Lowest energy at 5 flux quanta per cell in a rectangular lattice with plane group p2mg

A spinless charge in the infinite plane has H = (−i∇ − A)² + V, with

V = −0.3 C₁ + 0.2 C₂
C₁ = cos y
C₂ = sin x sin y

The coordinates are the phases bᵢ·r of the cell's reciprocal basis, so ∇² = ∂x² + 1.5∂y², with energies in units of ħ²b₁²/2m. Reciprocal vectors G = (h, j) have integer entries, and |G|² = h² + 1.5j². Lengths are in units of 1/b₁. The field B = curl A is uniform, and B times the cell's area is 2π × 5. Bound the bottom E₀ of the spectrum.

Bounds are rounded outwards (lower ones down, upper ones up) unless marked ≈, and the factors exp(−X/2) and √(1 − exp(−X)) below are rounded up. Percentages come from the printed numbers.

The cell's area is 4π²/√1.5, so B ≈ 0.974621002, and without V the Landau levels are (2n + 1)B. Term by term V ≥ −(0.3×1 + 0.2×1) = −0.5, and subdividing the cell proves V ≥ v = −0.361. Hence E₀ ≥ B + v ≥ 0.613. By the diamagnetic inequality, E₀ is also at least its value with no field, which plane waves put above −0.034. To mix the two, let K = (−i∇ − A)² ≥ B and write H = 0.9K + (0.1K + V). The bracket is at least the bottom of −0.1∇² + V, which plane waves put above −0.179. So E₀ ≥ 0.9B − 0.179 ≥ 0.698, better than either.

Let P project on the lowest Landau level. It turns a wave exp(iG·r) into exp(−X/2) times a unitary, with X = |G|²/2B. These are the waves of V and V²:

wave | G² | sum of coefficients' sizes ≤ | X | exp(−X/2) ≤
C₁ | 1.5 | 1 | 0.770 | 0.681
C₂ | 2.5 | 1 | 1.283 | 0.527
C₃ = cos 2x | 4 | 1 | 2.05 | 0.359
C₄ = cos 2y | 6 | 1 | 3.08 | 0.215
C₅ = sin x sin 2y | 7 | 1 | 3.59 | 0.167
C₆ = cos 2x cos 2y | 10 | 1 | 5.13 | 0.077

So ‖PVP‖ ≤ 0.3×0.681 + 0.2×0.527 = 0.3097. Each wave leaks out of the level with amplitude √(1 − exp(−X)), so the squared coupling to higher levels is at most (0.3×0.733 + 0.2×0.851)² ≤ 0.1522. It's also at most ‖PV²P‖, and
V² = 0.055 − 0.01 C₃ + 0.035 C₄ − 0.06 C₅ + 0.01 C₆
makes that at most 0.055 + 0.01×0.359 + 0.035×0.215 + 0.06×0.167 + 0.01×0.077 ≤ 0.0770. The two blocks of H are at least B − 0.3097 ≥ 0.6649 and 3B + v ≥ 2.5628. The 2×2 matrix with that diagonal and squared coupling 0.077 gives E₀ ≥ 0.625, which is no improvement. From above, the level's Gaussian state damps each wave by exp(−X). Centred at (1/2, 11/6)π, where C₁ ≈ 0.87 and C₂ ≈ −0.50, it gives E₀ ≤ 0.827.

The unitaries for (1, 0) and (0, 1) commute up to exp(±2πi × 1/5), so they reduce to 5×5 clock and shift matrices, times phases exp(iθ₁) and exp(iθ₂). Now let P keep N levels. At each θ, Ritz's method gives an upper bound. Any E < (2N + 1)B + v is a lower one if no eigenvalue falls below it on subtracting [PV²P − (PVP)²]/[(2N + 1)B + v − E] (Schur). The best state's energy is stationary in θ, so a grid of half-spacing δ misses it by at most ½Σ|V(G)|(|h| + |j|)²δ² ≈ 0.550δ², an allowance that the lower bounds include.

N | (2N + 1)B + v | E₀ ≥ | E₀ ≤ | width/(B − E₀) | allowance for θ | time
1 | 2.56 | 0.7474 | 0.7575 | 4.6% | 7.4×10⁻⁵ | 0.6 s
2 | 4.51 | 0.7523 | 0.7570 | 2.1% | 7.4×10⁻⁵ | 0.5 s
4 | 8.41 | 0.753135 | 0.753236 | 0.046% | 8.3×10⁻⁶ | 2.1 s
8 | 16.21 | 0.7531474 | 0.7531559 | 0.0038% | 8.3×10⁻⁶ | 4.1 s

So 0.7531474 ≤ E₀ ≤ 0.7531559, and the lattice lowers the energy by between 0.2214651 and 0.2214737. The lowest level's upper bound alone finds 98% of the proved 0.2214651. At other fields:

flux quanta | B | E₀ | B − E₀
0 | 0 | [−0.034, −0.033] | [0.033, 0.034]
3 | 0.5848 | [0.408, 0.409] | [0.175, 0.177]
5 | 0.974621002 | [0.7531474, 0.7531559] | [0.2214651, 0.2214737]
10 | 1.9492 | [1.679, 1.681] | [0.268, 0.271]